Uncertainty principles compared for a Coulomb potential with a 1/r⁴ core in three dimensions

(a) A particle in three dimensions has H = −∇² + V with V = 9/r⁴ − 36/r (ħ²/2m = 1). E₀ is its lowest energy with angular momentum ℓ = 1. Find which inequalities for the kinetic energy T bound E₀, and how well.
(b) As in (a), with ℓ = 2.
(c) As in (a), with ℓ = 3.

Bounds are rounded outwards (lower ones down, upper ones up). Gaps and percentages come from the rounded numbers as printed.

(a) Writing ψ = rYf(r), with Y a spherical harmonic, makes f a radial function in 5 dimensions, with ∇²f = f″ + 4f′/r and weight r⁴.

The radial field r^q has divergence (q + 4)r^(q − 1), so Cauchy–Schwarz gives 4T⟨r^(2q)⟩ ≥ (q + 4)²⟨r^(q − 1)⟩². The power means ⟨r^k⟩^(1/k) grow with k.

Hardy, q = −1. T ≥ (9/4)⟨1/r²⟩, so H ≥ U = −36/r + 9/(4r²) + 9/r⁴, and
  r⁴(U + 199/8) = 199r⁴/8 − 36r³ + 9r²/4 + 9 = (199/8)(r² − 144r/199 − 1/3)² + (2592/449)(r − 449/432)² + 18967r²/536106 ≥ 0
gives E₀ ≥ −199/8 > −24.88.

Coulomb, q = 0. With s = 1/⟨1/r⟩, T ≥ 4/s², while ⟨1/r⟩ = 1/s and ⟨1/r⁴⟩ ≥ 1/s⁴. So ⟨H⟩ ≥ F = −36/s + 4/s² + 9/s⁴, and
  s⁴(F + 117/5) = 117s⁴/5 − 36s³ + 4s² + 9 = (117/5)(s² − 10s/13 − 1/3)² + (45/8)(s − 16/15)² + 67s²/520 ≥ 0
gives E₀ ≥ −117/5 = −23.4.

Heisenberg, q = 1. With s = √⟨r²⟩, T ≥ 25/(4s²). But ⟨1/r⟩ ≥ 1/s points the wrong way for −36/r, so the minimum of −36/s + 25/(4s²) + 9/s⁴, about −21.44, is not shown to be a bound.

Upper bound. The mean energy of any trial state is at least E₀. Take f = φ = r^(11/2) e^(−6r), so that f′/φ = 11/(2r) − 6. Averaging over the normalized φ², ⟨rⁿ⁺¹⟩/⟨rⁿ⟩ = (n + 16)/12, so ⟨1/r⁴⟩ = 288/455, ⟨1/r²⟩ = 24/35 and ⟨1/r⟩ = 4/5. Then
  kinetic = ⟨36 − 66/r + 121/(4r²)⟩ = 36 − 264/5 + 726/35 = 138/35
  potential = ⟨−36/r + 9/r⁴⟩ = −144/5 + 2592/455 = −10512/455
and E₀ ≤ 138/35 − 10512/455 = −8718/455 < −19.16.

So −23.40 ≤ E₀ ≤ −19.16, a gap of 55% of the height above the bottom of the well (7.77). Numerically (uncertified) E₀ ≈ −19.227. On the same scale the lower bounds −24.88 and −23.40 miss it by 73% and 54%, and the upper by 0.86%.

(b) Writing ψ = r²Yf(r), with Y a spherical harmonic, makes f a radial function in 7 dimensions, with ∇²f = f″ + 6f′/r and weight r⁶.

The radial field r^q has divergence (q + 6)r^(q − 1), so Cauchy–Schwarz gives 4T⟨r^(2q)⟩ ≥ (q + 6)²⟨r^(q − 1)⟩².

Hardy, q = −1. T ≥ (25/4)⟨1/r²⟩, so H ≥ U = −36/r + 25/(4r²) + 9/r⁴, and
  r⁴(U + 1744/81) = 1744r⁴/81 − 36r³ + 25r²/4 + 9 = (r − 9/8)²(1744r²/81 + 112r/9 + 7) + 9/64 ≥ 0
gives E₀ ≥ −1744/81 > −21.531.

Coulomb, q = 0. With s = 1/⟨1/r⟩, T ≥ 9/s², while ⟨1/r⟩ = 1/s and ⟨1/r⁴⟩ ≥ 1/s⁴. So ⟨H⟩ ≥ F = −36/s + 9/s² + 9/s⁴, and
  s⁴(F + 233/12) = 233s⁴/12 − 36s³ + 9s² + 9 = s(s − 6/5)²(233s/12 + 53/5) + (162/25)(s − 53/45)² + 7/625 ≥ 0
gives E₀ ≥ −233/12 > −19.417.

Heisenberg, q = 1. With s = √⟨r²⟩, T ≥ 49/(4s²). But ⟨1/r⟩ ≥ 1/s points the wrong way for −36/r, so the minimum of −36/s + 49/(4s²) + 9/s⁴, about −17.30, is not shown to be a bound.

Upper bound. Take f = φ = r⁴ e^(−5r), so that f′/φ = 4/r − 5. Averaging over the normalized φ², ⟨rⁿ⁺¹⟩/⟨rⁿ⟩ = (n + 15)/10, so ⟨1/r⁴⟩ = 1250/3003, ⟨1/r²⟩ = 50/91 and ⟨1/r⟩ = 5/7. Then
  kinetic = ⟨25 − 40/r + 16/r²⟩ = 25 − 200/7 + 800/91 = 475/91
  potential = ⟨−36/r + 9/r⁴⟩ = −180/7 + 3750/1001 = −21990/1001
and E₀ ≤ 475/91 − 21990/1001 = −2395/143 < −16.748.

So −19.417 ≤ E₀ ≤ −16.748, a gap of 26% of the height above the bottom of the well (10.2). Numerically (uncertified) E₀ ≈ −16.7946. On the same scale the lower bounds −21.531 and −19.417 miss it by 46% and 26%, and the upper by 0.46%.

(c) Writing ψ = r³Yf(r), with Y a spherical harmonic, makes f a radial function in 9 dimensions, with ∇²f = f″ + 8f′/r and weight r⁸.

The radial field r^q has divergence (q + 8)r^(q − 1), so Cauchy–Schwarz gives 4T⟨r^(2q)⟩ ≥ (q + 8)²⟨r^(q − 1)⟩².

Hardy, q = −1. T ≥ (49/4)⟨1/r²⟩, so H ≥ U = −36/r + 49/(4r²) + 9/r⁴, and
  r⁴(U + 52/3) = 52r⁴/3 − 36r³ + 49r²/4 + 9 = (52/3)(r² − 27r/26 − 3/10)² + (243/62)(r − 62/45)² + 309r²/8060 ≥ 0
gives E₀ ≥ −52/3 > −17.334.

Coulomb, q = 0. With s = 1/⟨1/r⟩, T ≥ 16/s², while ⟨1/r⟩ = 1/s and ⟨1/r⁴⟩ ≥ 1/s⁴. So ⟨H⟩ ≥ F = −36/s + 16/s² + 9/s⁴, and
  s⁴(F + 46/3) = 46s⁴/3 − 36s³ + 16s² + 9 = (46/3)(s² − 27s/23 − 1/4)² + (175/69)(s − 621/350)² + 241/4200 ≥ 0
gives E₀ ≥ −46/3 > −15.334.

Heisenberg, q = 1. With s = √⟨r²⟩, T ≥ 81/(4s²). But ⟨1/r⟩ ≥ 1/s points the wrong way for −36/r, so the minimum of −36/s + 81/(4s²) + 9/s⁴, about −13.24, is not shown to be a bound. Numerically it lies above E₀.

Upper bound. Take f = φ = r^(15/4) e^(−5r), so that f′/φ = 15/(4r) − 5. Averaging over the normalized φ², ⟨rⁿ⁺¹⟩/⟨rⁿ⟩ = (2n + 33)/20, so ⟨1/r⁴⟩ = 6400/24273, ⟨1/r²⟩ = 400/899 and ⟨1/r⟩ = 20/31. Then
  kinetic = ⟨25 − 75/(2r) + 225/(16r²)⟩ = 25 − 750/31 + 5625/899 = 6350/899
  potential = ⟨−36/r + 9/r⁴⟩ = −720/31 + 6400/2697 = −56240/2697
and E₀ ≤ 6350/899 − 56240/2697 = −37190/2697 < −13.789.

So −15.334 ≤ E₀ ≤ −13.789, a gap of 12% of the height above the bottom of the well (13.2). Numerically (uncertified) E₀ ≈ −13.8104. On the same scale the lower bounds −17.334 and −15.334 miss it by 27% and 12%, and the upper by 0.16%.